The hyperfine ground state of a quantum dot with 278 nuclei

A spin 1/2, S₁, has H = Σ A S₁·I (model values, MHz) with 4 × ¹¹⁵In (I = 9/2, A = 60), 6 × ¹¹⁵In (I = 9/2, A = 40), 6 × ¹¹⁵In (I = 9/2, A = 10), 12 × ¹¹⁵In (I = 9/2, A = 6), 50 × ⁷⁵As (I = 3/2, A = 5), 50 × ¹¹⁵In (I = 9/2, A = 4), 50 × ²⁷Al (I = 5/2, A = 2) and 100 × ⁷⁵As (I = 3/2, A = 1). Bound the lowest energy E₀.

Bounds are rounded outwards (lower ones down, upper ones up), term by term in the sums for δ and for the coupled state. Errors come from the printed bounds.

E₀ is at least the sum of the minima of H's parts, and for spins a ≤ b a dot product lies between −a(b+1) and ab. Nucleus by nucleus, E₀ ≥ −4×60×(1/2)×(9/2 + 1) − 6×40×(1/2)×(9/2 + 1) − 6×10×(1/2)×(9/2 + 1) − 12×6×(1/2)×(9/2 + 1) − 50×5×(1/2)×(3/2 + 1) − 50×4×(1/2)×(9/2 + 1) − 50×2×(1/2)×(5/2 + 1) − 100×1×(1/2)×(3/2 + 1) = −2845.5.

Call the groups' total spins S₂ to S₉. A star of bonds has no sign problem, so by Perron–Frobenius the ground state has each at its largest size, K = 4×9/2 = 18 for S₂, 6×9/2 = 27 for S₃, 6×9/2 = 27 for S₄, 12×9/2 = 54 for S₅, 50×3/2 = 75 for S₆, 50×9/2 = 225 for S₇, 50×5/2 = 125 for S₈ and 100×3/2 = 150 for S₉. Lieb–Mattis gives its total spin, S = |18 + 27 + 27 + 54 + 75 + 225 + 125 + 150 − 1/2| = 1401/2. The collinear state gives E₀ ≤ −(1/2)×(60×18 + 40×27 + 10×27 + 6×54 + 5×75 + 4×225 + 2×125 + 1×150) = −2214.5, and group by group E₀ ≥ −60×(1/2)×(18 + 1) − 40×(1/2)×(27 + 1) − 10×(1/2)×(27 + 1) − 6×(1/2)×(54 + 1) − 5×(1/2)×(75 + 1) − 4×(1/2)×(225 + 1) − 2×(1/2)×(125 + 1) − 1×(1/2)×(150 + 1) = −2278.5.

Slice the couplings into nested layers, each with one coupling to a sum of spins S(…):
  20 S₁·S₂ ≥ −20×(1/2)×(18 + 1) = −190
  30 S₁·S(2,3) ≥ −30×(1/2)×(45 + 1) = −690
  4 S₁·S(2,3,4) ≥ −4×(1/2)×(72 + 1) = −146
  S₁·S(2,3,4,5) ≥ −1×(1/2)×(126 + 1) = −63.5
  S₁·S(2…6) ≥ −1×(1/2)×(201 + 1) = −101
  2 S₁·S(2…7) ≥ −2×(1/2)×(426 + 1) = −427
  S₁·S(2…8) ≥ −1×(1/2)×(551 + 1) = −276
  S₁·S(2…9) ≥ −1×(1/2)×(701 + 1) = −351
So E₀ ≥ −2244.5.

For spin 1/2 and A > 0 the ground state has every group up and the central spin down, mixed with single flip-flops. Its energy is −ΣAK/2 − δ, where the secular equation reads δ = Σ A²K/(2ΣAK + 2δ − A). Here 2ΣAK = 8858 and A²K = 60²×18 = 64800, 40²×27 = 43200, 10²×27 = 2700, 6²×54 = 1944, 5²×75 = 1875, 4²×225 = 3600, 2²×125 = 500, 1²×150 = 150. The right side falls with δ, so upper and lower bounds alternate, starting from half the largest A:
  δ ≤ 30 gives δ ≥ 64800/8858 + 43200/8878 + 2700/8908 + 1944/8912 + 1875/8913 + 3600/8914 + 500/8916 + 150/8917 ≥ 7.31 + 4.86 + 0.3 + 0.21 + 0.21 + 0.4 + 0.05 + 0.01 = 13.35
  δ ≥ 13.35 gives δ ≤ 64800/8824.7 + 43200/8844.7 + 2700/8874.7 + 1944/8878.7 + 1875/8879.7 + 3600/8880.7 + 500/8882.7 + 150/8883.7 ≤ 7.35 + 4.89 + 0.31 + 0.22 + 0.22 + 0.41 + 0.06 + 0.02 = 13.48
So E₀ ≥ −(8858/4 + 13.48) = −2227.98, and E₀ ≤ −2227.85.

From above, couple spins of sizes a and b to c (a ⊗ b → c), step by step. In a coupled state Sᵢ acts as gᵢS(X) (projection theorem), with g = 1 at first. Joining X to Y adds the energy G times the product S(X)·S(Y), where G = Σ A gᵢgⱼ over the bonds between them:
  Align S(2…6) to 201: g = 6/67 for spin 18, 9/67 for spin 27, 18/67 for spin 54 and 25/67 for spin 75.
  Align S(7,8,9) to 500: g = 1/4 for spin 125, 3/10 for spin 150 and 9/20 for spin 225.
  S₁ with S(2…6), 1/2 ⊗ 201 → 401/2: product (40400.75 − 0.75 − 40602)/2 = −101, G = 60×(6/67) + 40×(9/67) + 10×(9/67) + 6×(18/67) + 5×(25/67) = 1043/67, energy < −1572.28; g scales by (0.75 − 101)/40400.75 = −1/403 and 404/403.
  S(1…6) with S(7,8,9), 401/2 ⊗ 500 → 1401/2: product (491400.75 − 40400.75 − 250500)/2 = 100250, G = 4×(−1/403)×(9/20) + 2×(−1/403)×(1/4) + 1×(−1/403)×(3/10) = −1/155, energy −20050/31.
So E₀ ≤ −1572.28 − 20050/31 < −2219.0, with S = 1401/2.

Diagonalizing 9 states certifies −2227.940 ≤ E₀ ≤ −2227.939 MHz. Measured from the upper end, and relative to the 13.439 that it gains below the collinear state, the errors are 4595% for nuclei, 376% for groups, 123% for layers, 0.31% for δ's lower bound on E₀ and 67% for the coupled state. At total Sᶻ = 1401/2, ⟨Sᶻ⟩ ≈ −0.497 for S₁, 17.998 for S₂, 26.999 for S₃, 27.000 for S₄, 54.000 for S₅, 75.000 for S₆, 225.000 for S₇, 125.000 for S₈ and 150.000 for S₉.